Relaxation rate of a birth–death process with stimulated and spontaneous emission

A count n = 0, 1, 2, … rises by one at rate b(n) = 4(n + 1) (stimulated and spontaneous emission) and falls by one at rate d(n) = 0.02n(n − 1)(n − 2) + 0.2n(n + 4) (three-body loss + recombination with an excess partner). Bound the generator's gap Δ, with no cut-off on n.

Bounds are rounded outwards (lower ones down, upper ones up), and the constant B in Hardy's inequality is rounded up. Percentages come from the printed bounds.

For any observable f, the differences f(n+1) − f(n) decay under a tridiagonal matrix whose row n is −d(n), a(n) = b(n) + d(n+1), −b(n+1). Constants drop out, so its lowest level is Δ. A positive trial vector with successive ratios v(n) gives Chen's Barta-type bound Δ ≥ inf κ(n), κ = a(n) − d(n)/v(n−1) − b(n+1)v(n).
With v = 1, κ = 0.06n² + 0.34n − 3, and runs −3, −2.6, −2.08, −1.44, −0.68, 0.2, …. Its least value is at n = 0, and gives no bound.

From π(n+1)/π(n) = b(n)/d(n+1), the equilibrium π runs 0.00027, 0.0011, 0.0036, 0.010, 0.0232, 0.0455, 0.0759, 0.1084, 0.1339, 0.1440, 0.1358, 0.1132, 0.0838, 0.0555, 0.0330, 0.0178, 0.0087, 0.0039, …, with median 9. Hardy's inequality gives Δ ≥ 1/(4B), where B is the largest product of a tail's probability and the resistance Σ1/(πb) between it and the median. From the unrounded π, the largest on each side are 0.000270 × 1076 for n ≤ 0 and 0.318 × 0.341 for n ≥ 11. So Δ ≥ 1/(4 × 0.291) ≥ 0.859.

To force κ ≥ x, take p(n) = b(n+1)v(n) from the pivots p(n) = a(n) − x − b(n)d(n)/p(n−1):
n | b | d | a | p at x = 2.76, rounded down | at 2.77, up
0 | 4 | 0 | 5 | 2.24 | 2.23
1 | 8 | 1 | 10.4 | 4.068 | 4.043
2 | 12 | 2.4 | 16.32 | 6.48 | 6.427
3 | 16 | 4.32 | 22.88 | 9.453 | 9.356
4 | 20 | 6.88 | 30.2 | 12.88 | 12.73
5 | 24 | 10.2 | 38.4 | 16.63 | 16.4
6 | 28 | 14.4 | 47.6 | 20.59 | 20.25
7 | 32 | 19.6 | 57.92 | 24.69 | 24.18
8 | 36 | 25.92 | 69.48 | 28.92 | 28.12
9 | 40 | 33.48 | 82.4 | 33.33 | 32.01
10 | 44 | 42.4 | 96.8 | 38.06 | 35.75
11 | 48 | 52.8 | 112.8 | 43.45 | 39.14
12 | 52 | 64.8 | 130.52 | 50.2 | 41.66
13 | 56 | 78.52 | 150.08 | 59.72 | 41.77
14 | 60 | 94.08 | 171.6 | 74.31 | 33.69
15 | 64 | 111.6 | 195.2 | – | −19.57
As p(14) ≥ b(15), continue with v = 1. Then κ(15 + j) − 2.76 ≥ 0.06j² + 2.14j + 12.84 ≥ 0, so Δ ≥ 2.76. The pivot −19.57 shows that a finite block has a level at or below 2.77, so Δ ≤ 2.77.

The same two tests, with x optimized:
pivots kept | tail v | Δ ≥ | Δ ≤ | width over the best upper bound | seconds
3 | 1 | none | 3.35 | – | 0.04
6 | 1 | none | 2.96 | – | 0.04
9 | 1 | 1.89 | 2.843 | 34% | 0.04
12 | 1 | 2.724 | 2.792 | 2.5% | 0.04
15 | 1 | 2.7646 | 2.7712 | 0.24% | 0.04
18 | 1 | 2.76687 | 2.76727 | 0.014% | 0.04
21 | 1 | 2.76696 | 2.76698 | <0.001% | 0.05

So 2.76696 ≤ Δ ≤ 2.76698, a width of under 0.001% of the upper bound. Hardy reaches 31% of that bound. The test function n has ⟨b⟩/Var n ≈ 41.0/7.72, about 1.92 times that bound (uncertified).